A ground-state bootstrap for the ANNNI chain

Each site n ∈ ℤ has a spin ½, with Pauli matrices Xₙ, Yₙ, Zₙ, and

H = Σₙ [−XₙXₙ₊₁ + 0.5 XₙXₙ₊₂ − Zₙ].

Without a trial state, bound ⟨YₙYₙ₊₂⟩ and the energy per site, e, in every translation-invariant ground state.

Bounds are rounded outwards (lower ones down, upper ones up). Widths and percentages come from the printed bounds.

A ground state is stationary and no local operator A can lower its energy, so ⟨[H, A]⟩ = 0 and ⟨A†[H, A]⟩ ≥ 0. Here

[H, Xₙ] = 2i(−Yₙ),
[H, Yₙ] = 2i(Xₙ − Xₙ₋₁Zₙ − ZₙXₙ₊₁ + 0.5Xₙ₋₂Zₙ + 0.5ZₙXₙ₊₂),
[H, Zₙ] = 2i(Xₙ₋₁Yₙ + YₙXₙ₊₁ − 0.5Xₙ₋₂Yₙ − 0.5YₙXₙ₊₂).

A semidefinite program over locally translation-invariant density matrices on four spins gives only ⟨YₙYₙ₊₂⟩ ≥ −1. Each line adds one equation, or the real part of one inequality, rescaled and with its strings translated to the origin. It was picked for its gain and brevity, from up to 12 violated ones tried at that step. Its value at the previous optimum and the program's new bound follow. Any last steps that gained almost nothing are left out.
- A = 2X₂ + 2iY₂ − X₁Z₂: ⟨11Z₁ + 14X₁X₂ + 2Y₁Y₂ − 9X₁X₃ + 2X₁X₄ − X₁X₂Z₃ + 2X₁Z₂X₃ − X₁Z₂X₄⟩ ≥ 12 (was 0.00), and now ⟨YₙYₙ₊₂⟩ ≥ −0.229.
- A = 2X₁X₂ + iX₁Y₂ + iY₁X₂: ⟨8Z₁ + 2X₁X₂ − Y₁Y₂ − 4Z₁Z₂ − X₁X₃⟩ ≥ 4 (was 3.73), and now ⟨YₙYₙ₊₂⟩ ≥ −0.220.
- A = X₁Y₂: ⟨2Z₁ − 2X₁X₂ + 2Y₁Y₂ − X₁X₂Z₃ + 2X₁Z₂X₃ − X₁Z₂X₄⟩ = 0 (was 0.24), and now ⟨YₙYₙ₊₂⟩ ≥ −0.212.

Starting afresh from ⟨YₙYₙ₊₂⟩ ≤ 1:
- A = 2X₁ + iY₁: ⟨5Z₁ + 2X₁X₂ − X₁X₃⟩ ≥ 4 (was 0.00), and now ⟨YₙYₙ₊₂⟩ ≤ 0.766.

Starting afresh from e ≤ 1.687:
- A = 2Y₂ + 2iX₁Z₂ − Y₁Z₂: ⟨11Z₁ + 24X₁X₂ + 2Y₁Y₂ − 18X₁X₃ + 4X₁X₄ − 3Z₁X₂X₃ + 2Z₁X₂X₄ + X₁Z₃X₄⟩ ≥ 12 (was −44.70), and now e ≤ 0.011.
- A = 2X₁ + iY₁: ⟨5Z₁ + 2X₁X₂ − X₁X₃⟩ ≥ 4 (was −1.41), and now e ≤ −0.749.
- A = X₁X₂ + iX₁Y₂ − Z₁Z₂: ⟨6Z₁ + 10X₁X₂ − 2Y₁Y₂ − 4Z₁Z₂ − 6X₁X₃ + 2X₁Z₂X₃ − Z₁X₂X₃ − X₁Z₃X₄⟩ ≥ 4 (was 0.35), and now e ≤ −0.870.

The state may be averaged over complex conjugation and over the Pauli strings that commute with H, which settles many equations. With the remaining ones that fit the window (for single strings A within it), and the inequalities of all A on k adjacent spins, the bounds are as follows. Widths are those of e, relative to the estimate |e| ≈ 1.19807 from the trial state below.

spins | k | equations | ⟨YₙYₙ₊₂⟩ | e | width / |e| | time
3 | 1 | 0 | −0.353 to 0.765 | −1.287 to −0.999 | 24% | 0.08 s
4 | 2 | 2 | −0.166 to 0.518 | −1.216 to −1.107 | 9.1% | 0.1 s
5 | 3 | 14 | 0.081 to 0.178 | −1.211 to −1.176 | 2.9% | 0.7 s
6 | 3 | 68 | 0.100 to 0.146 | −1.2060 to −1.178 | 2.3% | 9 s

A matrix-product state of bond dimension 32 has ⟨YₙYₙ₊₂⟩ = 0.1297 and proves e ≤ −1.19807. On six spins:

conditions | ⟨YₙYₙ₊₂⟩
equations only | −0.629 to 0.594
equations, k = 1 | −0.050 to 0.233
equations, k = 2 | 0.031 to 0.184
equations, k = 3 | 0.100 to 0.146
e ≤ −1.19807 only | 0.045 to 0.218
equations, k = 3, e ≤ −1.19807 | 0.118 to 0.140

The interval from commutators, of width 0.046, is 3.8 times narrower than the one from the trial energy, of width 0.173. On six spins positivity alone gives e ≥ −1.2060, and commutators add nothing to these digits. Without a trial state, the best bounds are 0.100 ≤ ⟨YₙYₙ₊₂⟩ ≤ 0.146 and −1.2060 ≤ e ≤ −1.178. They come from the first table's row for six spins. The programs' certificates are not printed.